⁸Be in the p3/2–p1/2 shell model with a surface delta force, spin 0

⁸Be is modelled as two protons and two neutrons outside an inert ⁴He core, in the finite basis of the orbits 0p3/2 and 0p1/2 at ε = 0 and 3 MeV. They interact only through the surface delta force −4πA δ(Ω₁₂), with all radial integrals set to 1 and A = 2.5 MeV for pairs of isospin 0 and 2 MeV for isospin 1. Bound E, the lowest of the 9 levels with spin I = 0.

After allowing for any numerical error, bounds are rounded outwards (lower ones down, upper ones up). Gaps come from the printed numbers.

Diagonal elements of the interaction V, in MeV:
p3/2–p3/2, J = 0…3: −4.00, −3.00, −0.80, −3.00
p3/2–p1/2, J = 1, 2: −5.00, −3.00 (T = 0) and 0, −1.60 (T = 1)
p1/2–p1/2, J = 0, 1: −2.00, −2.50
Between J = 0 pairs in p3/2, p1/2, V ≈ [−4.00, −2.83; −2.83, −2.00].

Average over all determinants of protons (p3/2)², neutrons (p3/2)². Pair counts times means of the unrounded V, isospin 0 then 1, are 2.5·(−3.000) + 3.5·(−1.333) for p3/2–p3/2. With Σε = 0, this centroid, taken without regard to spin, is −12.17.

H is the sum over 6 pairs of V + (ε₁ + ε₂)/3, whose lowest eigenvalues, with their (J, T), are at least −6.873 (1, 0), −5.465 (0, 1), −3.001 (3, 0) and −2.001 (2, 0). So E ≥ 6·(−6.873) ≥ −41.24. By Yang's bound one pair state holds at most 4·10/(2·12) = 5/3 pairs, so filling the multiplets gives E ≥ 5·(−6.873) + 1·(−5.465) ≥ −39.83.

Minimizing ⟨H⟩ over two-body density matrices that obey necessary conditions gives a lower bound. Coupled to good angular momentum, the matrix has 15 entries, with ⟨I²⟩ = 0. D, Q and G require ⟨O†O⟩ ≥ 0 for O = aa, a†a† and a†a, and T1 and T2 require ⟨O†O + OO†⟩ ≥ 0 for a†a†a† and a†a†a, in blocks labelled by the rank and isospin of O. Where a row's optimum clearly violates a block not yet imposed, one is named.
conditions | blocks, largest size | E ≥ | gap | violated eigenvalue | time
D | 6, 3 | −36.580 | 71% | G(0, 1): −0.67 | 20 ms
DQ | 12, 3 | −36.580 | 71% | G(0, 1): −0.67 | 20 ms
DG | 14, 4 | −26.820 | 2.4% | T2(3/2, 1/2): −0.051 | 40 ms
DQG | 20, 4 | −26.820 | 2.4% | T2(3/2, 1/2): −0.051 | 50 ms
+T1 | 27, 5 | −26.805 | 2.3% | T2(3/2, 1/2): −0.051 | 60 ms
+T2 | 36, 17 | −26.537 | 0.46% | – | 90 ms
From above, diagonalization (51 states, 20 ms) gives −26.471. So −26.537 ≤ E ≤ −26.471 MeV, with the lower bound from the +T2 row, whose own certificate isn't printed. Gaps to that upper bound are shares of 14.301 MeV, the trial state's gain below the centroid.

In the trial state, the DQG certificate's squares make up its gap of 0.349 MeV (G 74%, D 26%). Of its 8 G blocks, these matter most. Listed, from unrounded values, are the lowest eigenvalue at the DQ optimum, the MeV lost if the block is dropped, its squares' value in the trial state, and the main transitions in its leading square (where that is well determined).
block | eigenvalue | loss | value | transitions
(1, 0) | −0.39 | 1.2 | 0.01 | –
(2, 1) | −0.50 | 0.097 | 0.23 | 67% p1/2→p3/2, 24% p3/2→p3/2, 9% p3/2→p1/2
(0, 1) | −0.67 | 0.082 | <0.001 | 66% p3/2→p3/2, 34% p1/2→p1/2

The orbits' occupations (uncertified), and the number of pairs in the fullest J = 0 isotriplet:
optimum | p3/2 | p1/2 | pairs
DQ | 2.94 | 1.06 | <0.001
DQG | 3.01 | 0.99 | 1.11
+T1 | 3.00 | 1.00 | 1.10
+T2 | 3.14 | 0.86 | 1.60
diagonalization | 3.12 | 0.88 | 1.66

The lowest level of each of these spins, with the same H, has these two lower bounds and upper bound:
I | DQG | +T2 | E ≤
0 | −26.82 | −26.54 | −26.47
2 | −23.84 | −22.78 | −22.40
4 | −15.11 | −13.16 | −13.15
Above the I = 0 level, I = 2 lies at 3.69 to 4.14 and I = 4 lies at 13.31 to 13.39 MeV.